Ground state of 24 particles with the Yukawa repulsion exp(−2r)/r on a cone

24 identical classical particles lie on the cone z = 0.5ρ, ρ ≤ 1 (ρ is the distance from the z axis). Each of the 276 pairs adds v = exp(−2r)/r, with r the straight-line distance. Enclose the lowest energy E₀ over all configurations.

Bounds, including the cost of any other n, are rounded outwards (lower ones down, upper ones up). Gaps come from the printed bounds, and shares of the gap are rounded so that they add up.

The tangent in r² at r = 1.44 gives v ≥ 0.1146 − 0.036471r² (rounded outwards). All points lie in a ball of squared radius 1, so Σ_pairs r² ≤ 576, and E₀ ≥ 10.6. A regular 24-gon at ρ = 1 has the distances 0.261, 0.518, 0.765, 1, 1.218, 1.414, 1.587, 1.732, 1.848, 1.932, 1.983, 2. Unrounded, they give v = 2.273, 0.6861, 0.2827, 0.1353, 0.07194, 0.04179, 0.02638, 0.01807, 0.01344, 0.01087, 0.009558, 0.009158, so E₀ ≤ 85.8.

The best of 600 numerical descents (point group C1), with its particles grouped by place on the meridian, and with distances and energies from the unrounded positions:
particles | ρ | z | azimuths φ (°) | nearest r | Σv within
1 | 0 | 0 | – | 0.583 | 0
6 | 0.521 | 0.261 | 42 102 162 222 282 342 | 0.521 | 5.51303
17 | 1 | 0.5 | 0 21 42 64 85 106 127 148 169 191 212 233 254 275 296 318 339 | 0.366 | 31.59786
Pairs between rows add 3.21222 (1 with 2), 1.62511 (1 with 3), 18.74083 (2 with 3). The total, verified and rounded up, gives E₀ ≤ 60.690.

Let K(x, x′) = Σ_m K_m(s, s′) cos m(φ − φ′), s being the place on the meridian. If each K_m is a positive semidefinite form in a few functions of s, then Σ_ij K, with i = j included, is a sum of squares. Subtracting it and sharing the one-body terms among the pairs gives E₀ ≥ 276 min [v − 2K(x, x′) + W(x) + W(x′)] with W = −K(x, x)/23. With functions adapted to the trial configuration above, a semidefinite program picks K at sampled positions, and the minimum is then bounded rigorously on small cells that cover all positions. Its dual, the relaxed optimum, is a pair distribution that no configuration need have. The table gives its (uncertified) particle count and mean z in zones cut midway between the rows above. Gaps are relative to 24a|v′(a)| = 54.6, with a = 0.366 the median nearest distance.
functions for m = 0, 1, … | relaxed optimum | lower bound | gap | seconds
4 2 1 1 1 | 0.08 at 0.04, 3.58 at 0.21, 20.34 at 0.5 | 39.9 | 38% | 5.6
5 3 2 2 2 1 1 | 0.7 at 0.01, 3.8 at 0.22, 19.5 at 0.5 | 52.15 | 16% | 5.6
6 5 4 3 3 3 2 2 1 1 1 | 1 at ≈0, 5.61 at 0.26, 17.39 at 0.5 | 59.36 | 2.4% | 7.3
9 7 6 5 5 4 4 4 3 3 2 2 1 1 1 1 1 | 1 at ≈0, 6.19 at 0.26, 16.81 at 0.5 | 60.645 | 0.082% | 13
11 9 9 8 7 7 6 6 6 5 5 4 4 3 3 2 2 2 2 1 1 1 1 | 1 at ≈0, 6.2 at 0.26, 16.8 at 0.5 | 60.648 | 0.077% | 24

A harmonic costs nothing on a thin ring where its own sum vanishes. On the trial's largest row, the unrounded angles give Σ_ij cos m(φ − φ′) = 3×10⁻⁸, 0, 0, 0, 5×10⁻⁶, 0.01, 0, 0, 0, 2×10⁻⁹, 0.02, 2×10⁻⁵, 0, 0 for m = 1 to 14. Of the best kernel's gap of 0.042 (with shares from unrounded values), 19% is the trial's Σ_ij K, led by m = 0 (16%). Passing from sampled positions to whole cells loses 68%, and the rest is pairs above the minimum.

The number n of particles with z < 0.375 is 7 in the trial and 7.2 in the best kernel's relaxed optimum. Once n is fixed, pairs with two, one or no particles there can have separate minima. For n = 7 a new kernel gives 21 × 0.182499 + 119 × 0.222893 + 136 × 0.222823 ≥ 60.660. One more kernel is made for n = 0 to 6 together and one for n = 8 to 24 together (30 s in all), and each n takes the best bound from any kernel, the earlier ones included:
n | E, at least
0 to 4 | 62.959
5 | 62.168
6 | 61.298
7 | 60.660
8 | 60.869
9 | 61.479
10 to 24 | 62.119
Every ground state thus has n = 7, and any other n costs at least 0.17 more. In all, 60.660 ≤ E₀ ≤ 60.690, a gap of 0.055% against the tangent's 92%.